Three lower bounds compared for a quadratic-plus-quartic potential on the line

(a) A particle on the line has H = −d²/dx² + V with V = 9x⁴ − 4x² (ħ²/2m = 1). E₀ is its lowest energy. Bound E₀ by a solvable potential, by a factorization and by Temple's inequality.
(b) E₀ is its lowest energy among odd states. The rest is as in (a).

Bounds are rounded outwards (lower ones down, upper ones up), and energy variances are rounded up. Gaps, percentages and ratios of misses come from the rounded numbers as printed.

(a) The ground state has no node, so work among even states. By symmetry all formulas are written for x > 0.

The harmonic potential V₀ = x² has levels eₙ = 4n + 1. Since
  V − V₀ + 25/36 = 9x⁴ − 5x² + 25/36 = 9(x² − 5/18)² ≥ 0
min–max gives E₀ ≥ 1 − 25/36 = 11/36.

For real W(x), integrating ‖ψ′ + Wψ‖² by parts gives H = A†A + U, with A = d/dx + W and U = V + W′ − W² (W(0) = 0 leaves no boundary term). As A†A ≥ 0, E₀ ≥ inf U, and a number lies under U if the difference can be written with no negative term. With W = bx² + ax, U = (9 − b²)x⁴ − 2abx³ − (a² + 4)x² + 2bx + a, and inf U is largest near a = 1.12 and b = 1.46. For W = 4x²/3 + 7x/6,
  W′ = 8x/3 + 7/6 and W² = 16x⁴/9 + 28x³/9 + 49x²/36
  U = 65x⁴/9 − 28x³/9 − 193x²/36 + 8x/3 + 7/6
  U − 31/30 = 65x⁴/9 − 28x³/9 − 193x²/36 + 8x/3 + 2/15 = x(x − 2/3)²(65x/9 + 176/27) + (13/108)(x − 1)² + 5x/486 + 7/540 ≥ 0
so E₀ ≥ 31/30 > 1.033.

Let E₁ be the next level in this sector. The harmonic potential V₀ = 9x² has levels eₙ = 3(4n + 1). Since
  V − V₀ + 19/4 = 9x⁴ − 13x² + 19/4 = 9(x² − 13/18)² + 1/18 ≥ 0
min–max gives E₁ ≥ 15 − 19/4 = 41/4. If E₁ ≥ ρ, then (H − E₀)(H − ρ) ≥ 0, so a state of mean energy η < ρ and variance σ² gives Temple's bounds η − σ²/(ρ − η) ≤ E₀ ≤ η.

For ψ = (1 + 3x²/2)φ with φ = e^(−9x²/4), (H − 1)ψ = (27x⁶/2 − 219x⁴/8 + 8x² + 1/2)φ. Averaging over the normalized φ², ⟨xⁿ⁺²⟩/⟨xⁿ⟩ = (n + 1)/9, so ⟨x²⟩ = 1/9, ⟨x⁴⟩ = 1/27, ⟨x⁶⟩ = 5/243, ⟨x⁸⟩ = 35/2187, ⟨x¹⁰⟩ = 35/2187 and ⟨x¹²⟩ = 385/19683. Then
  ‖ψ‖² = ⟨9x⁴/4 + 3x² + 1⟩ = 1/12 + 1/3 + 1 = 17/12
  (ψ, (H − 1)ψ) = ⟨81x⁸/4 − 441x⁶/16 − 123x⁴/8 + 35x²/4 + 1/2⟩ = 35/108 − 245/432 − 41/72 + 35/36 + 1/2 = 95/144
  ‖(H − 1)ψ‖² = ⟨729x¹²/4 − 5913x¹⁰/8 + 61785x⁸/64 − 849x⁶/2 + 293x⁴/8 + 8x² + 1/4⟩ = 385/108 − 2555/216 + 240275/15552 − 1415/162 + 293/216 + 8/9 + 1/4 = 14723/15552
so η = 1 + (95/144)/(17/12) = 299/204 and σ² = (14723/15552)/(17/12) − (95/204)² < 0.452. Thus E₀ ≥ 299/204 − 0.452/(41/4 − 299/204) > 1.414.

So 1.414 ≤ E₀ ≤ 1.466, a gap of 2.8% of the zero-point energy (1.88). Numerically (uncertified) E₀ ≈ 1.4381. On the same scale the lower bounds 0.305, 1.033 and 1.414 miss it by 60%, 22% and 1.3%, and the upper by 1.5%. Here Temple's inequality comes 0.4051/0.0241 ≈ 17 times closer than the factorization.

(b) Writing ψ = xf(|x|) makes f a radial function in 3 dimensions, with ∇²f = f″ + 2f′/x and weight x². Below, x stands for |x|.

The harmonic potential V₀ = 25x²/4 has levels eₙ = (5/2)(4n + 3). Since
  V − V₀ + 3 = 9x⁴ − 41x²/4 + 3 = 9(x² − 41/72)² + 47/576 ≥ 0
min–max gives E₀ ≥ 15/2 − 3 = 9/2.

For real W(x), integrating ‖f′ + Wf‖² by parts gives H = A†A + U, with A = d/dx + W and U = V + div W − W², where div W = W′ + 2W/x (it is enough to treat f that vanish near x = 0). With W = kx² + bx + a, U = (9 − k²)x⁴ − 2bkx³ − (2ak + b² + 4)x² + (4k − 2ab)x + 3b − a² + 2a/x, and inf U is largest near a = 0.300, b = 0.626 and k = 2.42. For W = 5x²/2 + x/2 + 7/20,
  div W = 10x + 3/2 + 7/(10x) and W² = 25x⁴/4 + 5x³/2 + 2x² + 7x/20 + 49/400
  U = 11x⁴/4 − 5x³/2 − 6x² + 193x/20 + 551/400 + 7/(10x)
  x(U − 237/40) = 11x⁵/4 − 5x⁴/2 − 6x³ + 193x²/20 − 1819x/400 + 7/10 = (x − 2/5)²[(x − 1)²(11x/4 + 16/5) + 2(x − 303/400)² + 511/80000] + 9x/2000 + 21/6250 ≥ 0
so E₀ ≥ 237/40 = 5.925.

The harmonic potential V₀ = 16x² has levels eₙ = 4(4n + 3). Since
  V − V₀ + 100/9 = 9x⁴ − 20x² + 100/9 = 9(x² − 10/9)² ≥ 0
min–max gives E₁ ≥ 28 − 100/9 = 152/9.

For f = (1 + 3x²/2)φ with φ = e^(−9x²/4), (H − 6)f = (27x⁶/2 − 219x⁴/8 + 14x² − 3/2)φ. Averaging over the normalized φ², ⟨xⁿ⁺²⟩/⟨xⁿ⟩ = (n + 3)/9, so ⟨x²⟩ = 1/3, ⟨x⁴⟩ = 5/27, ⟨x⁶⟩ = 35/243, ⟨x⁸⟩ = 35/243, ⟨x¹⁰⟩ = 385/2187 and ⟨x¹²⟩ = 5005/19683. Then
  ‖f‖² = ⟨9x⁴/4 + 3x² + 1⟩ = 5/12 + 1 + 1 = 29/12
  (f, (H − 6)f) = ⟨81x⁸/4 − 441x⁶/16 − 51x⁴/8 + 47x²/4 − 3/2⟩ = 35/12 − 1715/432 − 85/72 + 47/12 − 3/2 = 79/432
  ‖(H − 6)f‖² = ⟨729x¹²/4 − 5913x¹⁰/8 + 72153x⁸/64 − 807x⁶ + 2225x⁴/8 − 42x² + 9/4⟩ = 5005/108 − 28105/216 + 280595/1728 − 9415/81 + 11125/216 − 14 + 9/4 = 11033/5184
so η = 6 + (79/432)/(29/12) = 6343/1044 and σ² = (11033/5184)/(29/12) − (79/1044)² < 0.875. Thus E₀ ≥ 6343/1044 − 0.875/(152/9 − 6343/1044) > 5.994.

So 5.994 ≤ E₀ ≤ 6.076, a gap of 1.3% of the height above the bottom of the well (6.50). Numerically (uncertified) E₀ ≈ 6.0578. On the same scale the lower bounds 4.500, 5.925 and 5.994 miss it by 24%, 2.0% and 0.98%, and the upper by 0.28%. Here Temple's inequality comes 0.1328/0.0638 ≈ 2.1 times closer than the factorization.